Weighted clusters for the spin-1/2 ring-exchange model on a modulated simple cubic lattice, J = (0.8, 1), K = 0.05

Spins 1/2 sit on an infinite simple cubic lattice with a periodic pattern of couplings. Its 3D cell has four sites (A1, A2, B, C), and B(0,1,0) is B shifted by (0,1,0) cells. Each cell's twelve bonds form two symmetry classes:
class 1, J₁ = 0.8: A1–B, A1–B(0,1,0), A1–B(−1,1,0), A2–B, A2–B(−1,0,0), A2–B(−1,1,0) (making sheets)
class 2, J₂ = 1: A1–C, A1–C(1,0,0), A1–C(0,1,0), A2–C(0,0,1), A2–C(−1,0,1), A2–C(0,−1,1) (making sheets)
H = Σ J Sᵢ·Sⱼ + K Σ R counts each bond once, with K = 0.05 and ħ = 1. Each cell has a term R on the rings A1–C–A2(0,1,−1)–C(0,1,0), A1–C–A2(1,0,−1)–C(1,0,0) and A1–C(0,1,0)–A2(1,1,−1)–C(1,0,0). It is the cyclic permutation of the four spins plus its inverse. Bound the ground-state energy per site, e.

Bounds are rounded outwards (lower ones down, upper ones up). Gaps and percentages come from the printed numbers.

Let c₁, c₂ be the means of ⟨S·S⟩ over each class and r that of ⟨R⟩ over the rings. Then e = 1.2 c₁ + 1.5 c₂ + 0.0375 r. One bond has S·S = −3/4, 1/4 at total spin 0, 1, with levels −0.6, 0.2 in class 1; −0.75, 0.25 in class 2. R lies between −2 and 2. Term by term, e ≥ −(3/2) × 0.6 − (3/2) × 0.75 − (3/4) × 0.1 = −2.1000.

Any state bounds e from above. These repeat a unit along the given cell vectors, perhaps with commuting or disjoint gates on top, so that interval arithmetic can evaluate them on the infinite lattice.
optimized unit | repeated by | e ≤
four unentangled spins | (1,0,0) (0,1,0) (0,0,1) | −0.675 + 10⁻⁶
one 16-site cluster | (2,0,0) (1,−2,0) (0,1,−1) | −0.7530
one 16-site cluster joined by four 4-site gates | (1,−1,1) (1,−1,−1) (0,2,0) | −0.7951

For Anderson's cluster bound, spread one cell's total couplings, 4.8 for c₁, 6 for c₂ and 0.15 for r, over the matching terms in a cluster, to make an operator W. Averaged over its symmetry copies, ⟨W⟩ = 4e in the ground state, so e ≥ λ/4 for its lowest eigenvalue λ. The weights can be tuned, and other terms added with weights that cancel over equivalent places, since neither changes that average. These are six of 43 clusters tried with tuned weights, each the best trade-off of bound and simplicity in its size range, except V, picked as a weaker contrast:
I, a class-2 square with three of its 16 neighbours: A1, C, A2(1,0,−1), C(1,0,0), B, A1(0,−1,0), A1(1,−1,0)
II, a class-2 bond with seven of its ten neighbours: A1, C, A2(0,0,−1), A2(1,0,−1), A2(0,1,−1), C(1,0,0), C(0,1,0), B, B(−1,1,0)
III, A1 with its six neighbours and four further sites: A1, C, C(1,0,0), C(0,1,0), A2(1,0,−1), A2(0,1,−1), A2(1,1,−1), B(0,1,−1), B, B(0,1,0), B(−1,1,0)
IV, A1 with its six neighbours and six further sites: A1, B, B(0,1,0), B(−1,1,0), C, C(1,0,0), C(0,1,0), A2(1,0,−1), A2(0,1,−1), A2(1,1,−1), A2(0,0,−1), A2(2,0,−1), A2(0,2,−1)
V, a class-2 hexagon with seven of its 20 neighbours: A1, C, A1(−1,0,0), C(−1,1,0), A1(−1,1,0), C(0,1,0), A2(0,1,−1), B, B(−1,0,0), B(0,1,0), B(−2,1,0), B(−1,2,0), B(−2,2,0)
VI, a class-2 bond with its ten neighbours and two further sites: A1, C, A2(0,0,−1), A2(1,0,−1), A2(0,1,−1), C(1,0,0), C(0,1,0), A2(1,1,−1), A1(−1,0,0), A1(0,−1,0), B(0,1,−1), B, B(−1,1,0), B(0,1,0)

The table has certified lower bounds on e, with the number of free weights in brackets. The gap is from a row's best bound to the best trial state's energy, relative to 0.8045, that state's depth below the infinite-temperature energy 0.009375.
cluster | sites | bonds by class | equal weights | tuned weights | added pair terms | added four-site terms | gap | seconds
I | 7 | 3+6 | −1.0721 | −1.0575 (3) | −1.0555 (5) | −1.0544 (22) | 32% | <0.1
II | 9 | 2+8 | −1.1155 | −0.9454 (4) | −0.9449 (8) | −0.9446 (32) | 19% | 0.4
III | 11 | 6+9 | −0.9756 | −0.8955 (2) | −0.8876 (4) | −0.8875 (14) | 11% | 0.4
IV | 13 | 3+12 | −1.0067 | −0.8955 (2) | −0.8953 (4) | −0.8951 (10) | 12% | 2
V | 13 | 6+9 | −0.9914 | −0.9722 (1) | −0.9581 (2) | −0.9581 (6) | 20% | 2
VI | 14 | 8+12 | −1.0104 | −0.8939 (11) | −0.8825 (37) | not run | 11% | 16
On VI, tuned weights close 54% of the gap from −1.0104 and added pair terms 5.3%. The 11 sites of III beat the 13 of V by 0.0706.

Number the sites of III from 1 to 11. Each row's terms share its weight evenly.
for | terms | equal weight | mean in a ground state of that W | tuned weight
c₁ | 1–9, 1–10, 1–11 | 2.4 | −0.376 | 4.7
c₁ | 5–8, 6–8, 7–8 | 2.4 | −0.394 | 0.1
c₂ | 1–2, 1–3, 1–4 | 2 | −0.243 | 5.3
c₂ | 2–5, 2–6, 3–5, 3–7, 4–6, 4–7 | 4 | −0.397 | 0.7
r | 1–2–5–3, 1–2–6–4, 1–4–7–3 | 0.15 | 0.119 | 0.15
Equal weights let c₂ be −0.397 on 2–5 but −0.243 on the equivalent 1–2. Tuning gives these two terms the weights 0.12 and 1.8, and both means become −0.336 in a mixture of the tuned W's lowest states. For total Sᶻ = 1/2, 3/2, 5/2, 7/2, 9/2, W's lowest levels are −3.5817, −3.5817, −3.4944, −3.3725, −3.2178, and no other sector goes below the least of them. With these rounded weights, interval Cholesky factorization proves W ≥ −3.5817, so e ≥ −0.8955.

That optimum still tells apart operators that the lattice makes equivalent. Added terms equalize the set below, the best of up to four tried, using one of the two further free weights.
added terms | mean beforehand | weight
S·S on 1–8 | −0.181 | 0.5
S·S on 5–9, 6–11, 7–10 | −0.310 | −0.5
The five earlier weights are now 4.8, 0, 5.4, 0.6, 0.15. With this rounding, W ≥ −3.5503, so e ≥ −0.8876, a gain of 0.0079.

The best lower bound is the table's entry for VI with added pair terms, whose certificate isn't printed. So −0.8825 ≤ e ≤ −0.7951, which is 0.1201 to 0.2075 below the unentangled state's −0.675. Diagonalizing 20 sites with periods (2,−1,0) (1,−1,−1) (0,2,−1) gives an uncertified −0.8579.
uncertified mean | optimum of cluster VI | best trial state | difference × coefficient in e
c₁ | −0.3396 | −0.2905 | 0.0589
c₂ | −0.3170 | −0.2996 | 0.0261
r | 0.0152 | 0.0775 | 0.0023
The last column adds up to 0.0873, which differs from cluster VI's gap of 0.0874 owing to rounding.

Retuning cluster III, without added terms, at other values of K gives these bounds, beside its uncertified means:
K | e ≥ | c₁ | c₂ | r
−0.55 | −1.1854 | −0.17 | −0.38 | 0.99
−0.35 | −1.0477 | −0.22 | −0.38 | 0.83
−0.15 | −0.9432 | −0.28 | −0.36 | 0.54
0.25 | −0.9222 | −0.33 | −0.30 | −0.44
0.45 | −1.0350 | −0.26 | −0.24 | −1.06
0.85 | −1.4409 | −0.17 | −0.18 | −1.50
Used as a trial state at another K, the original ground state has energy e + (0.75 r)(K − 0.05), which can't be below that row's bound. Since e ≤ −0.7951, K = 0.45 gives r ≥ (−1.0350 + 0.7951)/0.3 ≥ −0.800 and K = −0.35 gives r ≤ (−1.0477 + 0.7951)/(−0.3) ≤ 0.842.